The critical coupling of a confined well in two dimensions

(a) A particle in two dimensions is kept in r < 1, with ∂ψ/∂n = −ψ at r = 1. It has H = p² − λv, with ħ = 1 and v = 1 − r. Enclose the coupling λ₁ above which it has a negative level.
(b) As in (a), with v = 1 − r².
(c) As in (a), with v = 1 − r³.

Bounds are rounded outwards (lower ones down, upper ones up), and β is rounded up. Gaps and percentages come from the rounded numbers as printed.

(a) The lowest state f is radial. Here ∇²f = f″ + f′/r, with weight r. The wall sets f′(1) = −f(1). Let G invert f ↦ −∇²f; here Grⁿ = (n + 3 − rⁿ⁺²)/((n + 2)²). Then 1/λ₁ is the top eigenvalue of the positive Birman–Schwinger operator K = Gv. The trace of K is (Gv)(0) = 3/4 − 4/9 = 11/36, so λ₁ ≥ 36/11 > 3.2727.

For f > 0 and g = Kf, −∇²g = vf, so Barta's inequality and the Rayleigh quotient of g give inf f/g ≤ λ₁ ≤ ∫vfg/∫vg². Integrals use ∫rⁿ = 1/(n + 2) with the weight.

With f = 1, vf = 1 − r and g = (1/36)h, where h = 11 − 9r² + 4r³.
  (11 − 9r² + 4r³)(f/g − 13/4) = 1/4 + 117r²/4 − 13r³ = r²(117/4 − 13r) + 1/4 ≥ 0
  ∫vfh = 11/2 − 11/3 − 9/4 + 13/5 − 2/3 = 91/60
  ∫vh² = 121/2 − 121/3 − 99/2 + 286/5 − 7/6 − 153/7 + 11 − 16/9 = 8861/630
So λ₁ ≥ 13/4 = 3.25 and λ₁ ≤ 36·(91/60)/(8861/630) = 34398/8861 < 3.8820.

By the trace, K's other eigenvalues are at most 11/36 − 8861/34398 ≤ 0.048 = β. This f has ∫vf² = 1/2 − 1/3 = 1/6, and Temple's inequality for K gives λ₁ ≥ (∫vfg − β∫vf²)/(∫vg² − β∫vfg) = (91/2160 − 0.048·(1/6))/(8861/816480 − 0.048·(91/2160)) > 3.8649.

So 3.8649 ≤ λ₁ ≤ 3.8820, a gap of 0.44% of λ₁ itself. Numerically (uncertified) λ₁ ≈ 3.87559. On the same scale the lower bounds 3.2727, 3.2500 and 3.8649 miss it by 16%, 16% and 0.28%, and the upper by 0.17%.

(b) The trace of K is (Gv)(0) = 3/4 − 5/16 = 7/16, so λ₁ ≥ 16/7 > 2.2857.

With f = 1, vf = 1 − r² and g = (1/16)h, where h = 7 − 4r² + r⁴.
  (7 − 4r² + r⁴)(f/g − 16/7) = 64r²/7 − 16r⁴/7 = r²(64/7 − 16r²/7) ≥ 0
  ∫vfh = 7/2 − 11/4 + 5/6 − 1/8 = 35/24
  ∫vh² = 49/2 − 105/4 + 43/3 − 19/4 + 9/10 − 1/12 = 173/20
So λ₁ ≥ 16/7 > 2.2857 and λ₁ ≤ 16·(35/24)/(173/20) = 1400/519 < 2.6975.

By the trace, K's other eigenvalues are at most 7/16 − 519/1400 ≤ 0.067 = β. This f has ∫vf² = 1/2 − 1/4 = 1/4, and Temple's inequality for K gives λ₁ ≥ (∫vfg − β∫vf²)/(∫vg² − β∫vfg) = (35/384 − 0.067·(1/4))/(173/5120 − 0.067·(35/384)) = 14284/5315 > 2.6874.

So 2.6874 ≤ λ₁ ≤ 2.6975, a gap of 0.37% of λ₁ itself. Numerically (uncertified) λ₁ ≈ 2.69370. On the same scale the lower bounds 2.2857, 2.2857 and 2.6874 miss it by 15%, 15% and 0.23%, and the upper by 0.14%.

(c) The trace of K is (Gv)(0) = 3/4 − 6/25 = 51/100, so λ₁ ≥ 100/51 > 1.9607.

With f = 1, vf = 1 − r³ and g = (1/100)h, where h = 51 − 25r² + 4r⁵.
  (51 − 25r² + 4r⁵)(f/g − 100/51) = 2500r²/51 − 400r⁵/51 = r²(1 − r)(400/51 + 400r/51 + 400r²/51) + 700r²/17 ≥ 0
  ∫vfh = 51/2 − 25/4 − 51/5 + 29/7 − 2/5 = 1791/140
  ∫vh² = 2601/2 − 1275/2 − 2601/5 + 625/6 + 2958/7 − 275/3 − 204/5 + 18 − 16/15 = 116341/210
So λ₁ ≥ 100/51 > 1.9607 and λ₁ ≤ 100·(1791/140)/(116341/210) < 2.3092.

By the trace, K's other eigenvalues are at most 51/100 − 116341/268650 ≤ 0.077 = β. This f has ∫vf² = 1/2 − 1/5 = 3/10, and Temple's inequality for K gives λ₁ ≥ (∫vfg − β∫vf²)/(∫vg² − β∫vfg) = (1791/14000 − 0.077·(3/10))/(116341/2100000 − 0.077·(1791/14000)) > 2.3013.

So 2.3013 ≤ λ₁ ≤ 2.3092, a gap of 0.34% of λ₁ itself. Numerically (uncertified) λ₁ ≈ 2.30618. On the same scale the lower bounds 1.9607, 1.9607 and 2.3013 miss it by 15%, 15% and 0.21%, and the upper by 0.13%.